Exactly solvable pieces for the SU(3) Heisenberg model on a five-coordinated tetragonal net, J = (1, 1/2, 3/4)

SU(3) spins, each with three colours, sit on an infinite five-coordinated tetragonal net. Its 3D cell has eight sites (A1 to A8), and A5(0,−1,0) is A5 shifted by (0,−1,0) cells. Each cell's 20 bonds form three symmetry classes:
class 1, J₁ = 1: A1–A8, A2–A3, A4–A5, A6–A7 (making dimers)
class 2, J₂ = 1/2: A1–A2, A1–A6, A2–A4, A3–A5(0,−1,0), A3–A8(−1,0,0), A4–A6(0,0,−1), A5–A7(−1,0,0), A7–A8(0,1,1) (making chains)
class 3, J₃ = 3/4: A1–A1(0,0,1), A2–A2(0,0,1), A3–A3(0,0,1), A4–A4(0,0,1), A5–A5(0,0,1), A6–A6(0,0,1), A7–A7(0,0,1), A8–A8(0,0,1) (making chains)
H = Σ J Pᵢⱼ counts each bond once, and Pᵢⱼ swaps two sites' colours. Bound the ground-state energy per site, e.

Decimal bounds are rounded outwards (lower ones down, upper ones up). Gaps and percentages come from the printed numbers.

Let pₖ be the mean of ⟨P⟩ over class k. The classes have 1/2, 1 and 1 bonds per site, so e = (1/2)p₁ + (1/2)p₂ + (3/4)p₃. An operator inequality on a small piece, averaged over its symmetry copies, constrains p₁, p₂ and p₃ in any state. Minimizing e under such constraints gives a lower bound. A piece's sites are numbered as listed. The sum C of all swaps within a set equals Σ (column − row) over the boxes of its Young diagram, which has at most three rows, and subsets' diagrams combine by the Littlewood–Richardson rule. Diagrams are given by row lengths, in the order of the C terms.

Single bonds allow −1 ≤ p₁, p₂, p₃ ≤ 1, so e ≥ −7/4, with the optimum p = (−1, −1, −1).

Stars.
(a) On the four-arm star {A1, A2, A8, A1(0,0,1), A1(0,0,−1)}, P₁₂+P₁₃+P₁₄+P₁₅ = C(1…5) − C(2…5) has minimum −2, at [2,2,1] [2,2] (C = −2, 0) and [3,1,1] [3,1] (C = 0, 2), and next −1, at [4,1] [4] (C = 5, 6). Its bonds 1–3 (class 1), 1–2 (class 2) and 1–4, 1–5 (class 3) give p₁ + p₂ + 2p₃ ≥ −2, which the last optimum's −4 violates.
(b) On the five-arm star {A1, A2, A6, A8, A1(0,0,1), A1(0,0,−1)}, P₁₂+P₁₃+P₁₄+P₁₅+P₁₆ = C(1…6) − C(2…6) has minimum −2, at [3,2,1] [3,2] (C = 0, 2) and [4,1,1] [4,1] (C = 3, 5), and next −1, for example at [2³] [2,2,1] (C = −3, −2). Its bonds 1–4 (class 1), 1–2, 1–3 (class 2) and 1–5, 1–6 (class 3) give p₁ + 2p₂ + 2p₃ ≥ −2, which the last optimum's −5 violates.
By p₁ ≥ −1, (a) and (b), e = (1/8)p₁ + (1/4)(p₁ + p₂ + 2p₃) + (1/8)(p₁ + 2p₂ + 2p₃) ≥ −1/8 − 1/2 − 1/4 = −7/8, now at p = (−1, 0, −1/2).

Complete multipartite pieces.
(c) On the square {A1, A8(0,0,1), A8, A1(0,0,1)} (opposite corners first), P₁₃+P₁₄+P₂₃+P₂₄ = C(1…4) − C(3,4) − C(1,2) has minimum −2, at [2,1,1] [2] [1,1] (C = −2, 1, −1) and [2,2] [2] [2] (C = 0, 1, 1), up to swapping like groups of sites, and next 0, for example at [2,1,1] [1,1] [1,1] (C = −2, −1, −1). Its bonds 1–3, 2–4 (class 1) and 1–4, 2–3 (class 3) give 2p₁ + 2p₃ ≥ −2, which the last optimum's −3 violates.
By (b) and (c), e = (1/4)(p₁ + 2p₂ + 2p₃) + (1/8)(2p₁ + 2p₃) ≥ −1/2 − 1/4 = −3/4, now at p = (0, 0, −1).

Trial states give upper bounds.
A group of n sites, antisymmetrized in n colours, has P = −1 inside. Between groups of n and m sites with s colours in common, ⟨P⟩ = s/(nm).
Colour {A1, A8} with 1,2, {A2, A3} with 1,3, {A4, A5} with 1,2, {A6, A7} with 1,3, {A1(0,0,1), A8(0,0,1)} with 1,3, {A2(0,0,1), A3(0,0,1)} with 2,3, {A4(0,0,1), A5(0,0,1)} with 1,3 and {A6(0,0,1), A7(0,0,1)} with 2,3, and repeat by (1,0,0), (0,1,0) and (0,0,2). Then p₁ = −1, p₂ = (14 × 1/4 + 2 × 1/2)/16 = 9/32 and p₃ = 1/4, so e ≤ −11/64 < −0.1718.
Random colours have e = 7/12, and the trial state gains 145/192 on that.

Each row keeps the pieces above it, except in the last column. Gaps run from the exact fractions above to the −11/64 of the trial state, relative to that gain.
pieces added | inequalities kept for these pieces (the strongest for each left side) | e ≥ | gap | e ≥ from these and single bonds
single bonds | 6 | −1.7500 | 209% | −1.7500
stars | 13 | −0.8750 | 93% | −0.8750
complete multipartite pieces | 2 | −0.7500 | 77% | −1.0000
The last column also rests on:
  2p₂ + 2p₃ ≥ −2, from equal weights on the square {A1, A2(0,0,1), A2, A1(0,0,1)} (opposite corners first)
  for complete multipartite pieces, e = (1/4)p₁ + (1/4)(2p₂ + 2p₃) + (1/8)(2p₁ + 2p₃) ≥ −1/4 − 1/2 − 1/4 = −1
Of the inequalities kept in all rows together, eleven aren't printed above, as no bound in the table needs them.

So −0.7500 ≤ e ≤ −0.1718. The trial state leaves slack 33/16 in (b) and 1/2 in (c). Multiplied by 1/4 and 1/8, that is 89% and 11% of the gap of 37/64.

Varying J₂ alone also uses:
  p₁ + 2p₂ ≥ −2, from equal weights on the three-arm star {A1, A2, A6, A8}
The bound is then a broken line:
J₂ | optimal p | e ≥
0 to 1/2 | (0, 0, −1) | −3/4
1/2 to 1 | (−1, −1/2, 0) | −1/2 − (1/2)J₂
1 to 2 | (0, −1, 0) | −J₂